Moment bounds for a linear bridge between two e_g² ions

The cluster has five orbitals and six electrons, with model parameters in eV:
- ions A and B: orbitals z² and x²−y² at ε = 0; U = 3, J = 0.5
- ligand L: orbital z at ε = −4; U = 4
Each atom has Σ εᵢnᵢ + U Σ nᵢ↑nᵢ↓, plus Kanamori's (U − 5J/2)nᵢnⱼ − 2J Sᵢ·Sⱼ + J(c†ᵢ↑c†ᵢ↓cⱼ↓cⱼ↑ + h.c.) for each pair of its orbitals. The hopping −t Σσ (c†ᵢσ cⱼσ + h.c.) has t = 0.6 for A(z²)–L(z) and B(z²)–L(z).

E(S) is this finite model's lowest energy with total spin S, measured from −1 eV, the rounded minimum without hopping. Do high-degree operators on single atoms or bilinears between atoms give the better lower bound?

Bounds are rounded outwards (lower ones down, upper ones up). Gaps and percentages come from the printed numbers, and those marked ≤ are rounded up.

Writing n(s) for n electrons with spin s, the interacting atoms have these lowest energies at and near their fillings:
- A and B: 1(1/2) at 0; 2(0) at 2.5; 2(1) at 1.5; 3(1/2) at 6.5
- L: 0(0) at 0; 1(1/2) at −4; 2(0) at −4

Without hopping, a lowest state has 2(1) on A, 2(0) on L and 2(1) on B, at 1.5 − 4 + 1.5. With it, numerical eigenvectors give E(0) ≤ −0.14637, E(1) ≤ −0.14428 and E(2) ≤ −0.14007. For certified lower bounds we minimize ⟨H⟩ over symmetric moments that make ⟨X†Y⟩ positive semidefinite for X and Y in one list for the whole cluster, in a state annihilated by Σnᵢ − 6, by the total Sᶻ − S and S⁺, and by operators that lead to an impossible sector. The list always has 1, c, c† and the bilinears within each atom.

One route adds the bilinears between atoms, which gives the D, Q and G conditions. The other makes each interacting atom's density matrix positive, and adds the spin-½ parts of its cubic operators c†cc and quintic ones c†c†ccc, with adjoints, in which just one orbital, a hopping one, appears an odd number of times. For example, with A's orbitals numbered in order, the commutator of c₁↑ with that atom's energy is 3n₁↓c₁↑ + 1.5n₂↑c₁↑ + 2n₂↓c₁↑ − 0.5S⁻₂c₁↓ + 0.5c†₁↓c₂↓c₂↑. Spin dressing adds Sᶻc↑ + S⁻c↓, with an ion's spin and another atom's hopping electron.

constraints | moments for each S | seconds | E(0) ≥ | E(1) ≥ | E(2) ≥ | gap/|E(0)|
atomic density matrices | 29, 52, 52 | 0.2 | −0.281 | −0.2189 | −0.14008 | 92%
those + cubic | 52, 98, 98 | 0.4 | −0.1476 | −0.1467 | −0.14008 | 0.84%
those + cubic + quintic | 90, 174, 174 | 0.6 | −0.1474 | −0.1462 | −0.14008 | 0.70%
DQG | 44, 91, 91 | 0.2 | −0.14725 | −0.14430 | −0.14008 | 0.60%
DQG + atomic density matrices | 47, 96, 96 | 0.3 | −0.14724 | −0.14430 | −0.14008 | 0.59%
both routes | 99, 200, 200 | 0.7 | −0.14641 | −0.14429 | −0.14008 | ≤0.03%
both + spin dressing | 120, 248, 248 | 0.6 | −0.14640 | −0.14429 | −0.14008 | ≤0.03%

For the singlet, which hopping takes down to −0.146 eV, the two routes do about equally well. The trial states put the triplet 2.09 meV above the singlet, and the table proves at least 2.08 meV. These are some uncertified optimal moments for S = 0, each rounded on its own, where a hop is Σσ (c†c + h.c.).

mean of | first row | with cubic | DQG | last row | trial state, symmetrized
electrons in A(z²) | 1.012 | 1.015 | 1.015 | 1.015 | 1.015
electrons in A(x²−y²) | 1.014 | 1.000 | 1.000 | 1.000 | 1.000
electrons in L(z) | 1.947 | 1.970 | 1.970 | 1.971 | 1.971
spin squared on A | 1.967 | 1.979 | 1.979 | 1.980 | 1.980
hop A(z²)–L(z) | 0.455 | 0.251 | 0.250 | 0.248 | 0.248
spin product of A and B | −1.947 | −1.968 | −1.968 | −1.969 | −1.969

Scaling every hopping changes the comparison as follows, leaving out S = 2 (within 1 meV throughout).

S | factor | E(S) ≤ | with cubic | gap | DQG | gap
0 | 0.25 | −0.009009 | −0.009018 | ≤0.10% | −0.009014 | ≤0.06%
0 | 0.5 | −0.036155 | −0.036251 | 0.27% | −0.036214 | 0.16%
0 | 2 | −0.6072 | −0.6234 | 2.7% | −0.6178 | 1.7%
0 | 4 | −2.4996 | −2.604 | 4.2% | −2.5364 | 1.5%
1 | 0.25 | −0.009001 | −0.009014 | 0.14% | −0.009002 | ≤0.02%
1 | 0.5 | −0.036018 | −0.03620 | 0.51% | −0.036019 | ≤0.01%
1 | 2 | −0.58192 | −0.6097 | 4.8% | −0.58193 | ≤0.01%
1 | 4 | −2.42008 | −2.534 | 4.7% | −2.42009 | ≤0.01%